The C3–C4 spin correlation in divinyl ketone from energy bounds alone

Divinyl ketone, C₅H₆O, is the planar all-trans zigzag CH₂–CH–C(O)–CH–CH₂, numbered 1 to 5 in that order, with O6 on C3. Its chain bonds lie in the yz plane at ±30° to +y, with the even atoms towards +z, and all its angles are 120°. Its bonds, and their symmetric copies, are C1–C2 = 1.34, C2–C3 = 1.50, C3–O6 = 1.22 and C–H = 1.09 Å. Ĥ is the Coulomb Hamiltonian of 6 π electrons (38 more are frozen) in 6 orbitals: π₁² π₂² π₃² of Hartree–Fock (RHF) in cc-pVDZ, and the 3 virtual π combinations closest to the STO-3G space. Its rounded integrals define a finite-basis problem, not the continuum one. Energies are in mEh, with totals counted from E(RHF) = −267.671 Eh. The Fock levels are π₁ −544 (45% on O6), π₂ −385 (26% each on C2 and C4), π₃ −379 (24% on O6), π₄ 161 (28% on C3), π₅ 276 (26% each on C1 and C5) and π₆ 402 (35% on C3). Percentages are uncertified weights of orbitals on atoms and, below, of vectors in excitations i → a of the RHF determinant (only the largest are listed).

ψ is the lowest of 95 ¹A₁ states (in C₂v), and A is the C3–C4 spin correlation, the scalar product of the π spins on the two atoms, averaged over its C₂v images. Operators are projected on these states. Atomic orbitals are the valence STO-3G functions, projected on the active orbitals and Löwdin-orthogonalized. Enclose ⟨A⟩ in ψ from the concavity of the lowest energy of Ĥ + λA, using a sharp floor under the second level and these trial states, found anew at each λ in fixed orbitals: configuration interaction truncated by excitation rank. Bounds are rounded outwards. Widths are taken from the printed bounds; other table entries, intermediate steps and diagnostics use unrounded values.

As exceptions, the worked example's bounds on ⟨A⟩, its δ, each λ* and ratios quoted in the text come from the printed numbers. The Ritz bound U is rounded up, and Temple's L down.

The RHF value is −0.0273. A's spectrum lies between A₋ = −0.5 and A₊ = 0.25. With ψ as a trial state, the lowest ¹A₁ level of Ĥ + λ(A + 0.03) obeys E₀(λ) ≤ E₀(0) + λ(⟨A⟩ + 0.03). So ⟨A⟩ is enclosed by a Ritz bound U ≥ E₀(0) and Temple's L = E − σ²/(β − E) ≤ E₀(±λ), where E and σ are a trial state's mean energy and spread. β is the second level (at λ = 0, 57% π₃ → π₄) rounded down, and is proved by an untimed Cholesky factorization after lifting the lowest state. λ is in mEh.

CISDT (64 functions) has U = −72.5. At λ = 200, L = −76.74 − 86.413²/(238 + 76.74) ≈ −100.5, so ⟨A⟩ ≥ −0.03 + (−100.5 + 72.5)/200 ≈ −0.17. At λ = −500, L = −87.50 − 91.643²/(296 + 87.50) > −109.5, so ⟨A⟩ ≤ −0.03 + (−72.5 + 109.5)/500 ≈ 0.05.
λ | E | σ | β | L | ⟨A⟩
−2000 | −245.5 | 215 | 177 | −354.7 | ≤ 0.12
−1000 | −126.6 | 123 | 264 | −165.5 | ≤ 0.07
−500 | −87.5 | 91.6 | 296 | −109.5 | ≤ 0.05
−200 | −74.8 | 81.7 | 300 | −92.6 | ≤ 0.08
−100 | −72.9 | 80.6 | 293 | −90.7 | ≤ 0.16
0 | −72.5 | 80.9 | 278 | −91.2 | –
50 | −72.9 | 81.6 | 269 | −92.5 | ≥ −0.43
100 | −73.7 | 82.8 | 259 | −94.4 | ≥ −0.25
200 | −76.7 | 86.4 | 238 | −100.5 | ≥ −0.17
500 | −98.0 | 109 | 167 | −142.7 | ≥ −0.18
1000 | −178.7 | 176 | 36 | −323.3 | ≥ −0.29

Summed over excited states, the uncertified curvature −E₀″(0) is χ = 2×0.0539²/356 (57% π₃ → π₄) + 2×0.134²/387 (28% π₃ → π₄) + 2×0.0689²/422 (14% π₂² → π₄²) + 2×0.0689²/751 (24% π₁ → π₆) + … ≈ 0.000182. If the uncertainty δ = U − L(0) = 18.7 and χ stayed constant, ±λ would give a width of 2δ/λ + χλ, which is least, 0.17, at λ* = √(37.4/0.000182) ≈ 450. Of the actual 0.22, rounding aside, about 59% comes from the errors of L, 27% from curvature and the rest from the error of U.

For each trial space, trying round λ in a range set by λ*, the excitation gap and A's spread, and with the width in units of 0.00803, the distance from RHF's −0.02732 to the uncertified true −0.03535:
trial | dimension | ms each | δ | λ* | best λ tried | lower | upper | width
RHF | 1 | <0.1 | 220 | 1600 | 500, −1000 | A₋ | A₊ | 93
CISD | 31 | 0.1 | 20 | 470 | ±500 | −0.18 | 0.05 | 29
CISDT | 64 | 0.2 | 19 | 450 | 200, −500 | −0.17 | 0.05 | 27
CISDTQ | 89 | 0.3 | 0.57 | 79 | ±100 | −0.051 | −0.020 | 3.9
CISDTQ5 | 94 | 0.3 | 0.44 | 70 | ±50 | −0.050 | −0.022 | 3.5

From CISDT to CISDTQ5, δ shrinks 43-fold and the width 7.9-fold. ⟨A⟩ is negative, as CISDTQ is the first to prove.

Varying C1–C2, with new orbitals but λ kept near its best value above, CISDTQ5 gives:
C1–C2 | RHF value | β − U | δ | λ | lower | upper
1.20 Å | −0.0221 | 392 | 0.24 | ±50 | −0.037 | −0.019
1.34 Å | −0.0273 | 355 | 0.44 | ±50 | −0.050 | −0.022
1.50 Å | −0.0336 | 283 | 0.93 | ±100 | −0.067 | −0.024
1.60 Å | −0.0377 | 234 | 1.5 | ±100 | −0.081 | −0.023